The ground-state spin of Mn₆Cr as a centred wheel with 6 spokes

Sites 1…6 are Mn²⁺ (s = 5/2); site 7 is Cr³⁺ (s = 3/2). H = Σ J Sᵢ·Sⱼ over 12 bonds (model values, cm⁻¹):
J = 20 on 1–2, 1–6, 2–3, 3–4, 4–5, 5–6
J = 10 on 1–7, 2–7, 3–7, 4–7, 5–7, 6–7
Without diagonalizing, which total spin from 1/2 to 33/2 has the least energy E(S)? M is the total Sᶻ.

Bounds are rounded outwards (lower ones down, upper ones up) unless marked “about”. Differences and the percentage come from the printed bounds.

Lieb–Mattis fails on the loop 1–2–7–1, with its 3 antiferromagnetic bonds. A best collinear state turns 2, 4, 6 down and frustrates 1–7, 3–7, 5–7, for an energy −975 + 2×112.5 = −750 and |M| = 3/2.

S(A) sums the spins on the sites A, and a ⊗ b → c gives the sizes of two spins and of their sum. In a coupled state Sᵢ acts as gᵢS(A) (projection theorem), with g = 1 at first. Joining A to B adds the energy K times the product S(A)·S(B), where K = Σ J gᵢgⱼ over the bonds between them:
  Align S(1,3) to 5: g = 1/2.
  Align S(4,6) to 5: g = 1/2.
  S(1,3) with S₂, 5 ⊗ 5/2 → 5/2: product (8.75 − 30 − 8.75)/2 = −15, K = 2×20×(1/2) = 20, energy −300; g scales by (30 − 15)/8.75 = 12/7 and −5/7.
  S(1,2,3) with S₅, 5/2 ⊗ 5/2 → 5: product (30 − 8.75 − 8.75)/2 = 6.25, K = 0, energy 0; g scales by 1/2 and 1/2.
  S(1,2,3,5) with S(4,6), 5 ⊗ 5 → 1: product (2 − 30 − 30)/2 = −29, K = 2×20×(3/7)×(1/2) + 2×20×(1/2)×(1/2) = 130/7, energy −3770/7; g scales by 1/2 and 1/2.
  S(1…6) with S₇, 1 ⊗ 3/2 → 1/2: product (0.75 − 2 − 3.75)/2 = −2.5, K = 2×10×(3/14) + 10×(−5/28) + 3×10×(1/4) = 10, energy −25.
So min E ≤ −300 − 3770/7 − 25 = −6045/7, with S = 1/2. A matrix-product state certifies E(1/2) ≤ −889.86. Any sector with a lower bound above that is out.

Split H − 75M into solvable pieces, whose minima add up to a lower bound. M′ is a piece's own M:
  12.5 S₁·S₂ − 25M′ is least at 5/2 ⊗ 5/2 → 1: 12.5×(−7.75) − 25×1 = −121.875; likewise S₁·S₆, S₂·S₃, S₃·S₄, S₄·S₅ and S₅·S₆
  1.25 S₁·S(2,6) is least at 5/2 ⊗ 5 → 5/2: 1.25×(−15) = −18.75; likewise S₂·S(1,3), S₃·S(2,4), S₄·S(3,5), S₅·S(4,6) and S₆·S(1,5)
  2.5 S(1,2,7)² − 12.5M′ is least at spin 3/2: 2.5×3.75 − 12.5×(3/2) = −9.375; likewise S(1,6,7)², S(2,3,7)², S(3,4,7)², S(4,5,7)² and S(5,6,7)²
Bonds in several pieces get their full J: 12.5 + 5 + 2×1.25 = 20 on 1–2; 2×5 = 10 on 1–7 (and bonds equivalent by symmetry). The pieces' fields total 2×25 + 2×12.5 = 75 on 1…6; 6×12.5 = 75 on 7. Subtract the squares' s(s+1) terms, 318.75. The sum is −6×121.875 − 6×18.75 − 6×9.375 − 318.75 = −1218.75, so at M = S, E(S) ≥ −1218.75 + 75S. That reaches −889.86 at S ≈ 4.39, and excludes S ≥ 9/2.

A moment bound minimizes ⟨H⟩ requiring only ⟨O†O⟩ ≥ 0 for spin polynomials O of a given degree (at degree 3, scalars and vectors on connected sites), and that S² acts as S(S+1) in the moments used. Optimality adds two facts about a sector's lowest state: ⟨[H, Sᵢ·Sⱼ×Sₖ]⟩ = 0, and ⟨[O, [H, O]]⟩ ≥ 0 for O = Σ c Sᵢ·Sⱼ. Certified bounds on E(S) (costs are for S = 1/2), with a dash where one wasn't run:
S | multiplets | degree 1 (4 moments, <0.1 s) ≥ | degree 2 (34, 0.1 s) ≥ | + optimality (34, 0.1 s) ≥ | + degree 3 (155, 1 s) ≥ | trial ≤
1/2 | 790 | −1063.10 | −891.77 | −891.21 | −890.80 | −889.86
3/2 | 1476 | −1050.01 | −880.28 | −879.79 | −878.74 | −878.69
5/2 | 1974 | −1023.27 | −851.78 | – | – | –
7/2 | 2240 | −983.12 | −809.64 | – | – | –
9/2 | 2270 | −929.62 | −753.88 | – | – | –
At S = 1/2 the degree 3 minimization didn't converge, so that bound holds but may be needlessly low.
The spins not listed are already excluded.

Degree 1 removes none; degree 2 removes S = 3/2, 5/2 and 7/2. E(1/2) is enclosed to 0.94 cm⁻¹ (0.11% of 889.86). So the ground state has S = 1/2, and not the collinear 3/2. The lowest level of another spin lies between −878.74 + 889.86 = 11.12 and −878.69 + 890.8 = 12.11 cm⁻¹ higher. In H − hM, no higher spin crosses before h = 11.12 cm⁻¹, about 12 T at g = 2 (0.9337 cm⁻¹ per tesla).

Uncertified, symmetrized ⟨Sᵢ·Sⱼ⟩ at S = 1/2 in the last relaxation (trial state in brackets), for one bond of each symmetry class: −7.21 (−7.21) on 1–2, −0.42 (−0.42) on 1–7.